Relaxation of a shock in a biased exclusion process with up to 3 particles a site

A particle hops from a site with a to a neighbour with b at rate u(a)v(b) times 16/17 to the right and 1/17 to the left, where u(1…3) = 1, 1, 3 and v(0…2) = 2, 2, 1. Detailed balance makes minus the generator similar to a symmetric H = Σhᵢ on the infinite chain. Bound Δ, the infimum of its positive spectrum over finite changes to the empty chain, the full chain and the kink that is empty on the left and full on the right.

All bounds are rounded outwards (lower ones down, upper ones up). The percentage width comes from the printed bounds, as does the percentage after “at least”, which is rounded down.

By occupations, minus the generator has these nonzero blocks on one bond:
01 10: [[2,−2], [−32,32]]/17, eigenvalues 0, 2
02 11 20: [[2,−2,0], [−32,34,−2], [0,−32,32]]/17, eigenvalues 0, 26/17, 42/17
03 12 21 30: [[6,−6,0,0], [−16,18,−2,0], [0,−32,33,−1], [0,0,−96,96]]/17, characteristic polynomial x(289x³ − 2601x² + 6116x − 4044), eigenvalues 0, 1.16, 2.11, 5.74
13 22 31: [[6,−6,0], [−16,17,−1], [0,−96,96]]/17, characteristic polynomial x(289x² − 2023x + 2118), eigenvalues 0, 1.28, 5.72
23 32: [[3,−3], [−48,48]]/17, eigenvalues 0, 3
The largest eigenvalue of any block is at most 29/5. The slowest blocks on two bonds are
001 010 100: [[2,−2,0], [−32,34,−2], [0,−32,32]]/17, eigenvalues 0, 26/17, 42/17
002 011 020 101 110 200: [[2,−2,0,0,0,0], [−32,36,−2,−2,0,0], [0,−32,34,0,−2,0], [0,−32,0,34,−2,0], [0,0,−32,−32,66,−2], [0,0,0,0,−32,32]]/17, characteristic polynomial x(x − 2)(289x² − 1156x + 1028)(289x² − 1734x + 2184), eigenvalues 0, (34 − 8√2)/17, (51 − √417)/17, 2, (34 + 8√2)/17, …
3 particles: eigenvalues 0, 1.06, 1.72, 1.98, 2.25, …
4 particles: eigenvalues 0, 1.26, 1.64, 2.15, 2.44, …
5 particles: eigenvalues 0, 1.26, 2.01, 2.34, 2.80, …
6 particles: eigenvalues 0, 0.987, 1.66, 2.51, 3.64, …
133 223 232 313 322 331: [[6,−6,0,0,0,0], [−16,20,−3,−1,0,0], [0,−48,51,0,−3,0], [0,−96,0,102,−6,0], [0,0,−48,−16,65,−1], [0,0,0,0,−96,96]]/17, eigenvalues 0, 1.18, 2.79, 4, 5.76, …

Upper bounds. A lone particle or hole has the band w(1 − (8/17)cos k), with w = 2 or 3, so Δ ≤ 18/17. A kink's sector has exactly one zero mode, so by min–max the second level of any truncation is at least Δ. The configurations …0033…, …001233…, …0010233…, …002133…, …0013233… give [[6,−6,0,0,0], [−16,23,−2,−2,−3], [0,−32,39,0,0], [0,−32,0,41,0], [0,−48,0,0,59]]/17, whose lowest level is about 0.0202 and whose second is at most 1.17. A droplet, a few particles in the empty chain or holes in the full one, has no zero mode, so its first level counts. It is taken up to translation, at k = 0. Keeping more and more configurations:
sector of | configurations kept | Δ ≤ | seconds, including any abandoned larger truncations
…0033… | 5, 22, 198 | 1.17, 0.920, 0.88689 | 0.7
…00133… | 7, 27, 232 | 1.26, 1.16, 1.12 | 0.9
…00233… | 7, 27, 232 | 1.61, 1.11, 1.04 | 0.7
…00200… | 3, 5, 9, 15, 31 | 1.58, 1.56, 1.56, 1.56, 1.56 | 0.05
…00300… | 6, 15, 45, 120, 496 | 2.37, 2.29, 2.28, 2.28, 2.28 | 1
…003100… | 10, 31, 122, 441 | 2.63, 2.56, 2.56, 2.56 | 1
…33133… | 3, 5, 9, 15, 31 | 2.93, 2.78, 2.77, 2.77, 2.77 | 0.04
…33033… | 6, 15, 45, 120, 496 | 3.91, 3.58, 3.56, 3.56, 3.56 | 1
…330233… | 10, 31, 122, 441 | 4.45, 4.16, 4.12, 4.12 | 1

Lower bounds. Let εₘ be the least nonzero level of m consecutive terms with open ends. Terms more than 1 apart commute, so their products are ≥ 0, and ‖h‖ ≤ 29/5. Squaring the block and adding its translates, as Knabe did, then gives Δ ≥ (mεₘ − 29/5)/(m − 1), which no length below makes positive. Gosset and Mozgunov's weights j(m + 1 − j) on the terms give (35/32)(ε₅ − 29/35) at m = 5. More flexibly, a semidefinite program makes Σᵢⱼhᵢhⱼ/(m − |i − j|) − γΣhᵢ/m + Y⊗1 − 1⊗Y ≥ 0 on the block, where Y acts on the excited states of m − 1 terms, within each class of strings that they connect. Over all translates Y cancels and only distant products are missing, so H² ≥ γH and Δ ≥ γ.
m | largest matrix | εₘ ≥ | particles in it | Gosset–Mozgunov | unknowns in Y | γ | seconds
2 | 12 | 0.9873 | 6 | none | 14 | 0.866 | 0.06
3 | 44 | 0.9265 | 6 | none | 258 | 0.8852 | 0.2
4 | 155 | 0.9074 | 9 | none | 3918 | 0.88657 | 17
5 | 580 | 0.8946 | 9 | 0.0722 | – | not run | 2

What mattered at m = 3. Each version of that inequality is limited by a worst block state (uncertified), whose products at distance 0, 1, … add up to about the best γ, in units of its energy. With Y = 0 it has 8, 77, 15% of its energy on successive terms, whereas Y forces equal shares.
version | % of its energy in the leading parts of h, by particles n on the bond | products by distance | γ
Y = 0 | n = 3: 69, n = 4: 11, n = 5: 11, n = 1: 7, the rest: 2 | 1.437, −0.740, 0.002 | 0.699
no products beyond distance 1 | n = 3: 69, n = 1: 12, n = 4: 9, n = 5: 9, the rest: 1 | 1.437, −0.556 | 0.8809
full | n = 3: 69, n = 1: 11, n = 4: 9, n = 5: 9, the rest: 2 | 1.434, −0.551, 0.002 | 0.8852

So 0.88657 ≤ Δ ≤ 0.88689, a width of 0.036% of the upper bound. The sector of …0033… therefore has a level at least 16% below the lone particle's and hole's bands.